Ground-state bootstrap of three planar rotors with gear-like coupling

The angles φⱼ have period 2π, and nⱼ = −i ∂/∂φⱼ has no cut-off. H = n₁² + n₂² + n₃² + V, with
  V = −6 cos 2φ₁ − 4 cos(φ₁ + φ₂) − 4 cos(φ₁ + φ₃) − 6 cos 2φ₂ − 4 cos(φ₂ + φ₃) − 6 cos 2φ₃.
Bound the ground energy E₀ on both sides.

Bounds are rounded outwards (lower ones down, upper ones up). Gaps and growth factors come from the printed numbers.

The ground state is invariant under (φ₁, φ₂, φ₃) → (−φ₁, −φ₂, −φ₃), (φ₁, φ₂, φ₃) → (φ₁ + π, φ₂ + π, φ₃ + π), (φ₂, φ₃) → (φ₃, φ₂) and (φ₁, φ₂) → (φ₂, φ₁). For an angle θ, write i[H, θ] = 2κm with [θ, m] = i, and V′ = i[m, V]. The stationarity of m sin tθ is the recursion 2κt⟨m cos tθ m⟩ = ⟨V′ sin tθ⟩ − ½κt³⟨cos tθ⟩. For instance, at t = 1:
  θ = 2φ₁: κ = 4, m = 0.5n₁, V′ = 6 sin 2φ₁ + 2 sin(φ₁ + φ₂) + 2 sin(φ₁ + φ₃)
    ⟨m cos θ m⟩ = 0.375 − 0.25⟨cos 2φ₁⟩ + 0.125⟨cos(φ₁ − φ₃)⟩ + 0.125⟨cos(φ₁ − φ₂)⟩ − 0.375⟨cos 4φ₁⟩ − 0.125⟨cos(3φ₁ + φ₂)⟩ − 0.125⟨cos(3φ₁ + φ₃)⟩
  θ = φ₁ + φ₂: κ = 2, m = 0.5n₁ + 0.5n₂, V′ = 6 sin 2φ₁ + 4 sin(φ₁ + φ₂) + 2 sin(φ₁ + φ₃) + 6 sin 2φ₂ + 2 sin(φ₂ + φ₃)
    ⟨m cos θ m⟩ = 0.5 − 0.25⟨cos(φ₁ + φ₂)⟩ + 0.25⟨cos(φ₁ − φ₃)⟩ + 1.5⟨cos(φ₁ − φ₂)⟩ + 0.25⟨cos(φ₂ − φ₃)⟩ − 0.75⟨cos(3φ₁ + φ₂)⟩ − 0.5⟨cos(2φ₁ + 2φ₂)⟩ − 0.25⟨cos(2φ₁ + φ₂ + φ₃)⟩ − 0.75⟨cos(φ₁ + 3φ₂)⟩ − 0.25⟨cos(φ₁ + 2φ₂ + φ₃)⟩

For a real periodic F, H is the local energy ε = (H exp F)/exp F plus a positive form in the operators ∂ⱼ − ∂ⱼF. Take
  F = 0.8 cos 2φ₁ + 0.3 cos(φ₁ + φ₂) + 0.3 cos(φ₁ + φ₃) + 0.8 cos 2φ₂ + 0.3 cos(φ₂ + φ₃) + 0.8 cos 2φ₃
  ∂₁F = −1.6 sin 2φ₁ − 0.3 sin(φ₁ + φ₂) − 0.3 sin(φ₁ + φ₃)
  ∂₂F = −0.3 sin(φ₁ + φ₂) − 1.6 sin 2φ₂ − 0.3 sin(φ₂ + φ₃)
  ∂₃F = −0.3 sin(φ₁ + φ₃) − 0.3 sin(φ₂ + φ₃) − 1.6 sin 2φ₃
  ε = −4.11 − 2.8 cos 2φ₁ − 3.4 cos(φ₁ + φ₂) − 3.4 cos(φ₁ + φ₃) − 1.05 cos(φ₁ − φ₃) − 1.05 cos(φ₁ − φ₂) − 2.8 cos 2φ₂ − 3.4 cos(φ₂ + φ₃) − 1.05 cos(φ₂ − φ₃) − 2.8 cos 2φ₃ + 1.28 cos 4φ₁ + 0.48 cos(3φ₁ + φ₂) + 0.48 cos(3φ₁ + φ₃) + 0.09 cos(2φ₁ + 2φ₂) + 0.09 cos(2φ₁ + φ₂ + φ₃) + 0.09 cos(2φ₁ + 2φ₃) + 0.48 cos(φ₁ + 3φ₂) + 0.09 cos(φ₁ + 2φ₂ + φ₃) + 0.09 cos(φ₁ + φ₂ + 2φ₃) + 0.48 cos(φ₁ + 3φ₃) + 1.28 cos 4φ₂ + 0.48 cos(3φ₂ + φ₃) + 0.09 cos(2φ₂ + 2φ₃) + 0.48 cos(φ₂ + 3φ₃) + 1.28 cos 4φ₃
A sum of squares proves ε ≥ −20.5, so E₀ ≥ −20.5.

At level L, an operator O combines products of up to L of V's exponentials, and of up to L − 1 with one nⱼ. Every state has ⟨O†O⟩ ≥ 0, and the ground state is stationary and has ⟨O†[H, O]⟩ ≥ 0 too. The least and greatest ⟨H⟩ that they allow bound E₀, by exactly checked semidefinite duals. The gap is from the lower bound to the best trial energy, relative to the zero-point energy, E₀ − min V ≈ 11.3.

L | operators | lower, from ⟨O†O⟩ alone | lower | upper | gap | seconds
1 | 16 | −19.34 | −19.22 | none | 0.042 | 0.1
2 | 100 | −18.7507 | −18.7443 | −3.53 | 1.9×10⁻⁴ | 3

Trial states give E₀ ≤ −18.693 (a product state) and E₀ ≤ −18.7422 (all |nⱼ| ≤ 9). With constraints left out at level 2:

restriction | lower | distance from the best trial energy grows by
no exponential multiplies an nⱼ | −18.797 | ×26
⟨O†[H, O]⟩ ≥ 0 only at level 1, stationarity kept | −18.7503 | ×3.9
no product of two exponentials | −18.766 | ×11
no new operator uses 2φ₁, 2φ₂ or 2φ₃ | −18.7508 | ×4.1
no new operator uses φ₁ + φ₂, φ₁ + φ₃ or φ₂ + φ₃ | −18.770 | ×13

The constraints bound other means too. The last two columns are uncertified.

mean of | certified at level 2, with ⟨H⟩ ≤ the trial energy | an optimum of ⟨O†O⟩ ≥ 0 at level 1 | product state
cos(φ₁ + φ₂) | [0.87354, 0.87396] | 0.87 | 0.87
cos 2φ₁ | [0.75060, 0.75101] | 0.75 | 0.75
n₁² | [1.7508, 1.7544] | 1.56 | 1.76
n₁n₂ | [0.1194, 0.1209] | 0.13 | 0 within 10⁻⁴

Second-order perturbation theory gives −25.50, which is provably too low. The harmonic approximation min V + ½Σω, with min V ≈ −30 and ω ≈ 7.48, 7.48, 8.94, gives −18.05, which is provably too high.